Kerr modes with pair creation on an infinite zigzag ladder

The a are boson annihilation operators, with no limit on the numbers n = a†a. H is the sum of h over all shifts of the site numbers by multiples of 2. Enclose the ground-state energy per cell, e₀, for
  (a) h = −4a₂†a₂ + a₁†²a₁² + a₂†²a₂² − (12a₁ + 2a₂ + 4a₁a₂ + a₁a₃ + a₂a₃ + a₂a₄ + h.c.)
  (b) h = a₁†a₁ − 4a₂†a₂ + 2a₁†²a₁² + a₂†²a₂² − (2a₁ + 12a₂ + a₁a₂ + a₁a₃ + a₂a₃ + 2a₂a₄ + h.c.)
  (c) h = −8a₁†a₁ − 8a₂†a₂ + a₁†²a₁² + a₂†²a₂² − (6a₁ + 6a₂ + 3a₁a₂ + a₁a₃ + 2a₂a₃ + 3a₂a₄ + h.c.)
  (d) h = −4a₁†a₁ − 4a₂†a₂ + a₁†²a₁² + 2a₂†²a₂² − (4a₁a₂ + 3a₁a₃ + 3a₂a₃ + 3a₂a₄ + h.c.)

Bounds are rounded outwards (lower ones down, upper ones up). Percentages come from the rounded numbers as printed.

(a) With |A|² = A†A, put each term that changes the n's into a square:
  4|a₁ − a₂†|² = 4 + 4a₁†a₁ + 4a₂†a₂ − (4a₁a₂ + h.c.)
  |a₁ − a₃†|² = 1 + a₁†a₁ + a₃†a₃ − (a₁a₃ + h.c.)
  |a₂ − a₃†|² = 1 + a₂†a₂ + a₃†a₃ − (a₂a₃ + h.c.)
  |a₂ − a₄†|² = 1 + a₂†a₂ + a₄†a₄ − (a₂a₄ + h.c.)
  (6/5)|−5 + 2a₁|² = 30 + (24/5)a₁†a₁ − (12a₁ + h.c.)
  (1/5)|−5 + 2a₂|² = 5 + (4/5)a₂†a₂ − (2a₂ + h.c.)
Since a†²a² = n(n − 1), what is left, up to shifts, is −42 and a function of each whole number n:
  n₁(n₁ − 1) − (59/5)n₁ ≥ −204/5, at n₁ = 6
  n₂(n₂ − 1) − (59/5)n₂ ≥ −204/5, at n₂ = 6
The squares are nonnegative, so adding all this gives e₀ ≥ −618/5 = −123.6.

For an upper bound, take coherent states with α = (2.5, 2.5) in every cell, which replace each a and a† by its α. Then ⟨h⟩ = −4·6.25 + 39.0625 + 39.0625 − 24·2.5 − 4·2.5 − 8·6.25 − 2·6.25 − 2·6.25 − 2·6.25 = −104.375.

Hence −123.6 ≤ e₀ ≤ −104.375, a gap of 18% of the trial energy's depth below the vacuum (at 0).

(b) Take
  (1/2)|2a₁ − a₂†|² = 1/2 + 2a₁†a₁ + (1/2)a₂†a₂ − (a₁a₂ + h.c.)
  |a₁ − a₃†|² = 1 + a₁†a₁ + a₃†a₃ − (a₁a₃ + h.c.)
  (1/6)|2a₂ − 3a₃†|² = 3/2 + (2/3)a₂†a₂ + (3/2)a₃†a₃ − (a₂a₃ + h.c.)
  2|a₂ − a₄†|² = 2 + 2a₂†a₂ + 2a₄†a₄ − (2a₂a₄ + h.c.)
  (1/3)|−3 + 2a₁|² = 3 + (4/3)a₁†a₁ − (2a₁ + h.c.)
  (6/5)|−5 + 2a₂|² = 30 + (24/5)a₂†a₂ − (12a₂ + h.c.)
What is left, up to shifts, is −38 and
  2n₁(n₁ − 1) − (35/6)n₁ ≥ −23/3, at n₁ = 2
  n₂(n₂ − 1) − (419/30)n₂ ≥ −1673/30, at n₂ = 7
So e₀ ≥ −3043/30 ≥ −101.4334.

For an upper bound, take coherent states with α = (1.2, 2.6) in every cell. Then ⟨h⟩ = 1.44 − 4·6.76 + 2·2.0736 + 45.6976 − 4·1.2 − 24·2.6 − 2·3.12 − 2·1.44 − 2·3.12 − 4·6.76 = −85.3552.

Hence −101.4334 ≤ e₀ ≤ −85.3552, a gap of 19% of the trial energy's depth below the vacuum (at 0).

(c) Take
  3|a₁ − a₂†|² = 3 + 3a₁†a₁ + 3a₂†a₂ − (3a₁a₂ + h.c.)
  |a₁ − a₃†|² = 1 + a₁†a₁ + a₃†a₃ − (a₁a₃ + h.c.)
  2|a₂ − a₃†|² = 2 + 2a₂†a₂ + 2a₃†a₃ − (2a₂a₃ + h.c.)
  3|a₂ − a₄†|² = 3 + 3a₂†a₂ + 3a₄†a₄ − (3a₂a₄ + h.c.)
  2|−3 + a₁|² = 18 + 2a₁†a₁ − (6a₁ + h.c.)
  2|−3 + a₂|² = 18 + 2a₂†a₂ − (6a₂ + h.c.)
What is left, up to shifts, is −45 and
  n₁(n₁ − 1) − 17n₁ ≥ −81, at n₁ = 9
  n₂(n₂ − 1) − 21n₂ ≥ −121, at n₂ = 11
So e₀ ≥ −247.

For an upper bound, take coherent states with α = (3, 3) in every cell. Then ⟨h⟩ = −8·9 − 8·9 + 81 + 81 − 12·3 − 12·3 − 6·9 − 2·9 − 4·9 − 6·9 = −216.

Hence −247 ≤ e₀ ≤ −216, a gap of 14% of the trial energy's depth below the vacuum (at 0).

(d) Take
  (1/5)|4a₁ − 5a₂†|² = 5 + (16/5)a₁†a₁ + 5a₂†a₂ − (4a₁a₂ + h.c.)
  3|a₁ − a₃†|² = 3 + 3a₁†a₁ + 3a₃†a₃ − (3a₁a₃ + h.c.)
  (1/4)|4a₂ − 3a₃†|² = 9/4 + 4a₂†a₂ + (9/4)a₃†a₃ − (3a₂a₃ + h.c.)
  3|a₂ − a₄†|² = 3 + 3a₂†a₂ + 3a₄†a₄ − (3a₂a₄ + h.c.)
What is left, up to shifts, is −53/4 and
  n₁(n₁ − 1) − (309/20)n₁ ≥ −338/5, at n₁ = 8
  2n₂(n₂ − 1) − 19n₂ ≥ −55, at n₂ = 5
So e₀ ≥ −135.85.

For an upper bound, take coherent states with α = (2.8, 2.2) in every cell. Then ⟨h⟩ = −4·7.84 − 4·4.84 + 61.4656 + 2·23.4256 − 8·6.16 − 6·7.84 − 6·6.16 − 6·4.84 = −104.7232.

Hence −135.85 ≤ e₀ ≤ −104.7232, a gap of 30% of the trial energy's depth below the vacuum (at 0).